A renormalized lower bound for a spin-½ chain with XYY and Z terms

Each site n ∈ ℤ has a spin ½, with Pauli matrices Xₙ, Yₙ, Zₙ, and

H = Σₙ [XₙYₙ₊₁Yₙ₊₂ + 0.5 Zₙ].

Bound the ground-state energy per site, e, by consistent marginals that a matrix-product tensor compresses.

Bounds are rounded outwards (lower ones down, upper ones up). Gaps come from the printed numbers.

Take the matrix-product state with A(↑) = [[−2, −4], [4, −4]] and A(↓) = [[8, −1], [1, −1]]. On the entries 11, 12, 22 of a symmetric M, its transfer map M → ΣAMAᵀ is [[68, 0, 17], [0, −17, 17], [17, −34, 17]], with leading eigenvalue 72.65. Contracting with the left and right fixed points [[0.785, −0.041], [−0.041, 0.215]] and [[0.785, 0.041], [0.041, 0.215]] (shown rounded) gives ⟨XₙYₙ₊₁Yₙ₊₂⟩ = −0.3374 and ⟨Zₙ⟩ = −0.6203, so e ≤ −0.6475. Bond dimension χ = 48 gives e ≤ −0.7416. The best product state found has −0.5000, which puts the correlation energy at about 0.2416. Gaps to −0.7416, in brackets below, are fractions of that.

Minimizing the energy over density matrices of a window whose left and right marginals agree gives e ≥ −1.119 on 3 sites (156%), −0.822 on 4 (33%), −0.764 on 5 (9.3%), −0.764 on 6 (9.3%) and −0.7442 on 7 (1.1%), the last in 3 s.

Beyond six sites, keep only ω = (1⊗W⊗1)ρ(1⊗W⊗1)ᵀ, of side 4χ², where W sends the inner spins to the product of their matrices: ↑↑ → [[−12, 24], [−24, 0]], ↑↓ → [[−20, 6], [28, 0]], ↓↑ → [[−20, −28], [−6, 0]], ↓↓ → [[63, −7], [7, 0]], and so on. If R and L multiply in one more spin's matrix on the right and on the left, the next length's ω′ ⪰ 0 has tr_right ω′ = (1⊗R)ω(1⊗R)ᵀ and tr_left ω′ = (L⊗1)ω(L⊗1)ᵀ. The true state meets all these conditions whatever the tensor, so each entry below is a lower bound on e. A column ends when it stalls, closes the gap or grows costly.

sites | side of ρ | the tensor above | a χ = 3 tensor with energy −0.7400 | a χ = 4 tensor with energy −0.7402
8 | 256 | −0.7516 (4.1%), 0.2 s | −0.7443 (1.1%), 0.7 s | −0.7442 (1.1%), 4 s
12 | 4096 | −0.7515 (4.1%), 0.4 s | −0.7433 (0.70%), 2 s | −0.7430 (0.58%), 17 s
16 | 65536 | not run | −0.7432 (0.66%), 3 s | −0.7429 (0.54%), 26 s
24 | 2²⁴ | not run | −0.7432 (0.66%), 5 s | −0.7429 (0.54%), 50 s

Compression leaves a gap of 0.0013 at best in this table, 2.0 times smaller than the 0.0026 of seven full sites. A random χ = 2 tensor gives −0.757 (6.4%) on 12 sites. Altogether −0.7429 ≤ e ≤ −0.7416. The lower bound comes from the table's entry for 24 sites and χ = 4, and the upper from the state with χ = 48, by separate certificates that are not printed.

uncertified mean | optimum on 24 sites, χ = 4 | a trial state of large χ
XₙYₙ₊₁Yₙ₊₂ | −0.3874 | −0.3823
Zₙ | −0.7110 | −0.7187